Boundary terms in a cluster bound for the Hubbard model with correlated hopping on the triangular tube at n = 1

Spin-½ electrons move on an infinite one-dimensional lattice with sites A, B and C in each cell. Each cell's bonds, with the far end's cell offset in brackets, are of two types:
  α (legs): A–A(1), B–B(1), C–C(1), with t = 1, κ = −0.5
  β (rungs): A–B, A–C, B–C, with t = 0.5, κ = −0.25
Each site has four bonds.

  H = Σ_bonds [−t T_ij + κ(X_ij + X_ji)] + Σ_sites U d_i,

with T_ij = Σ_σ (c†_iσ c_jσ + h.c.), n_i = n_i↑ + n_i↓, d_i = n_i↑ n_i↓ and X_ij = Σ_σ (c†_iσ c_jσ + h.c.) n_i,−σ. Here U = 16. There is n = 1 electron per site, and e is the ground-state energy per site.

Take the cluster A0 B0 A1 B1 C1 A2, with sites numbered 1 to 6 in that order. Sites are named by position, so B1 is site B of cell 1. Which equalities between the means of equivalent operators raise its lower bound on e most, once the weights of H's own terms are optimized?

Bounds are rounded outwards (lower ones down, upper ones up). Gaps and percentages come from the printed numbers.

Averaging a ground state over the lattice's symmetries keeps its energy and gives equivalent terms equal means. All sites are equivalent. So if a cluster operator h has the same total coefficient, for each type of term, as one cell of H − μ Σ n_i, then 3e − 3μ = ⟨h⟩, which is at least the lowest level λ of h over all sectors of particle number and Sᶻ. Each bound has its own best μ, and a cluster's means refer to a mixture of the lowest states of h with the right density. The cluster has the bonds α 13 24 36, β 12 34 35 45. Equal weights give
  h = −(T_13 + T_24 + T_36) − 0.375(T_12 + T_34 + T_35 + T_45) + 8(d_1 + d_2 + d_3 + d_4 + d_5 + d_6) − 0.5(X_13 + X_24 + X_31 + X_36 + X_42 + X_63) − 0.1875(X_12 + X_21 + X_34 + X_35 + X_43 + X_45 + X_53 + X_54) − μ[0.5(n_1 + n_2 + n_3 + n_4 + n_5 + n_6)],
and e ≥ −0.8846 at μ ≈ 4.62. The largest sector has 400 states. Some of the means that should agree are (uncertified)
  d_1 0.038, d_2 0.051, d_3 0.077, d_4 0.053, d_5 0.006, d_6 0.039;
  T_13 0.857, T_24 1.182, T_36 0.913;
  X_13 0.421, X_24 0.589, X_31 0.437, X_36 0.465, X_42 0.591, X_63 0.448;
  T_12 0.112, T_34 0.111, T_35 0.202, T_45 0.159;
  X_12 0.059, X_21 0.059, X_34 0.061, X_35 0.107, X_43 0.062, X_45 0.086, X_53 0.098, X_54 0.078.
The optimized weights, at μ = 4.53, round to
  h = −1.32 T_13 − 0.08 T_24 − 1.6 T_36 − 0.11 T_12 − 0.66 T_34 − 0.61 T_35 − 0.12 T_45 + 0.05 X_13 − 0.01 X_24 − 1.93 X_31 − 1.54 X_36 − 0.02 X_42 + 0.45 X_63 − 0.06 X_12 − 0.03 X_21 − 0.93 X_34 − 0.8 X_35 + 0.11 X_43 + 0.17 X_53 + 0.04 X_54 + 4.33 d_1 + 0.19 d_2 + 39.13 d_3 + 1.27 d_4 + 0.02 d_5 + 3.06 d_6 − 1.89 n_1 + 0.02 n_2 − 9.46 n_3 − 0.53 n_4 − 0.06 n_5 − 1.67 n_6.
With 0, 1, 2, … electrons the lowest levels are about 0.00, −10.06, −13.40, −14.70, −15.248, −15.283, −15.284, −15.286, −15.05, −14.28, −12.81, −9.59, 20.82. The proved minimum gives e ≥ [−15.2859 + 4.53 × 3]/3 = −0.5653. A separate certificate, not shown, has less rounded coefficients, and its own minimum over all particle numbers gives −0.5646.

Upper bounds come from trial states. Uncorrelated sites, filled at random so as to minimize just the on-site terms, have energy 0. A Hartree–Fock state in a doubled cell (local spins up to 0.48, hardly any net spin) gives e ≤ −0.3286. Matrix-product states of bond dimension 16, 40 and 100 give e ≤ −0.3476, −0.3939 and −0.4103. A gap is the distance from a lower bound to −0.4103, relative to the energy 0.4103 gained over the uncorrelated sites.

If operators F and G are equivalent in the lattice, a multiple of F − G may be added to h, and the best one forces ⟨F⟩ = ⟨G⟩. We write S_i for the spin at i, Y_ij = Σ_σ (c†_iσ c_jσ + h.c.)(n_i,−σ − n_j,−σ)² and S_ij = ½ c†_i σ c_j + h.c. (σ being the Pauli matrices). For the five types of operator whose means disagree most, among simple ones on up to three orbitals, imposing just the most violated relation gives
  n_1 S_4·S_5 − n_5 S_1·S_2, with mean 0.332: e ≥ −0.5583;
  S_4·S_5 − S_1·S_2, with mean 0.328: e ≥ −0.5583;
  n_2 S_4·S_5 − n_3 S_1·S_2, with mean 0.328: e ≥ −0.5584;
  n_2 T_15 − n_3 T_25, with mean 0.290: e ≥ −0.5629;
  n_3 T_14 − n_4 T_25, with mean 0.281: e ≥ −0.5631.
Each step below makes such trials and keeps the best, reoptimizing all coefficients. An arrow is a translation, and ~ another symmetry.
step | F | G | their sites | ⟨F⟩, ⟨G⟩ before | both after | lower bound | its rise as a share of the starting gap
1 | n_1 S_4·S_5 | n_5 S_1·S_2 | A0 B1 C1 ~ C1 A0 B0 | 0.055, −0.277 | −0.150 | −0.5583 | 4.1%
2 | T_15 | T_25 | A0 C1 ~ B0 C1 | −0.003, −0.271 | 0.001 | −0.5571 | 0.8%
3 | S_2·S_14 | S_3·S_46 | B0 A0 B1 ~ A1 B1 A2 | 0.061, −0.145 | −0.077 | −0.5484 | 5.6%
4 | n_1 S_3·S_5 | n_3 S_1·S_2 | A0 A1 C1 ~ A1 A0 B0 | −0.059, −0.216 | −0.089 | −0.5472 | 0.8%
5 | S_4·S_23 | S_3·S_56 | B1 B0 A1 ~ A1 C1 A2 | −0.019, −0.153 | −0.050 | −0.5384 | 5.7%
6 | n_5 S_2·S_4 | n_4 S_1·S_3 | C1 B0 B1 ~ B1 A0 A1 | −0.271, −0.439 | −0.436 | −0.5374 | 0.6%
7 | n_3 S_4·S_6 | n_4 S_2·S_5 | A1 B1 A2 ~ B1 B0 C1 | 0.116, −0.085 | 0.120 | −0.5368 | 0.4%
8 | S_5·S_34 | S_3·S_45 | C1 A1 B1 ~ A1 B1 C1 | −0.003, −0.070 | −0.012 | −0.5347 | 1.4%
9 | X_56 | X_64 | C1 A2 ~ A2 B1 | 0.042, −0.033 | −0.011 | −0.5336 | 0.7%
10 | S_1·S_23 | S_3·S_15 | A0 B0 A1 ~ A1 A0 C1 | −0.019, −0.099 | −0.036 | −0.5286 | 3.2%
11 | S_1·S_5 | S_2·S_3 | A0 C1 ~ B0 A1 | 0.121, 0.060 | 0.066 | −0.5270 | 1.0%
12 | n_5 S_4·S_6 | n_5 S_2·S_3 | C1 B1 A2 ~ C1 B0 A1 | 0.123, 0.064 | 0.076 | −0.5265 | 0.3%
13 | S_1·S_23 | S_3·S_14 | A0 B0 A1 ~ A1 A0 B1 | −0.039, −0.092 | −0.046 | −0.5237 | 1.8%
14 | S_3·S_56 | S_3·S_46 | A1 C1 A2 ~ A1 B1 A2 | −0.034, −0.077 | −0.045 | −0.5221 | 1.0%
15 | Y_24 | Y_36 | B0 B1 ~ A1 A2 | 0.592, 0.555 | 0.555 | −0.5213 | 0.5%

At step 5 the largest mismatch, 0.148 between n_5 S_2·S_4 and n_4 S_1·S_3, would have gained 0.0011, against 0.0088 for the one kept.

Optimizing the weights of H's terms imposes 27 relations and gives −0.5646. Whole families, with P_ij = c†_i↑ c†_i↓ c_j↓ c_j↑ + h.c. and R_kij = c†_k↑ c†_k↓ (c_i↓ c_j↑ + c_j↓ c_i↑) + h.c., add to that:
family | more relations | lower bound | share of that gap closed
+ S_k·S_ij | 42 | −0.5321 | 21%
+ X_ij | 13 | −0.5441 | 13%
+ d_k S_i·S_j | 42 | −0.5467 | 12%
+ n_k S_i·S_j | 42 | −0.5514 | 8.6%
+ d_k T_ij | 42 | −0.5520 | 8.2%
+ S_i·S_j | 10 | −0.5525 | 7.8%
+ Y_ij | 10 | −0.5527 | 7.7%
+ R_kij | 42 | −0.5554 | 6.0%
+ P_ij | 10 | −0.5556 | 5.8%
+ n_i n_j | 10 | −0.5566 | 5.2%
+ n_i d_j | 25 | −0.5578 | 4.4%
+ n_k n_i n_j | 12 | −0.5583 | 4.1%
+ n_k T_ij | 42 | −0.5594 | 3.4%
+ T_ij | 5 | −0.5627 | 1.2%
+ d_i d_j | 10 | −0.5640 | 0.4%
+ the families on up to two orbitals together | 93 | −0.5237 | 27%
The first eight families' largest mismatches at the optimized weights are S_2·S_14 0.060 against S_3·S_56 −0.149; X_41 0.070 against X_25 −0.179; d_5 S_2·S_4 −0.006 against d_3 S_2·S_4 −0.016; n_1 S_4·S_5 0.055 against n_5 S_1·S_2 −0.277; d_2 T_45 0.032 against d_4 T_12 −0.003; S_4·S_5 0.055 against S_1·S_2 −0.273; Y_14 0.0004 against Y_25 −0.259; R_312 0.0002 against R_245 −0.030.

Result: −0.5213 ≤ e ≤ −0.4103, a gap of 27%. The lower bound comes from step 15, by a separate certificate that is not shown. The best mean-field energy found, −0.3286, is too high by 0.0817 to 0.1927.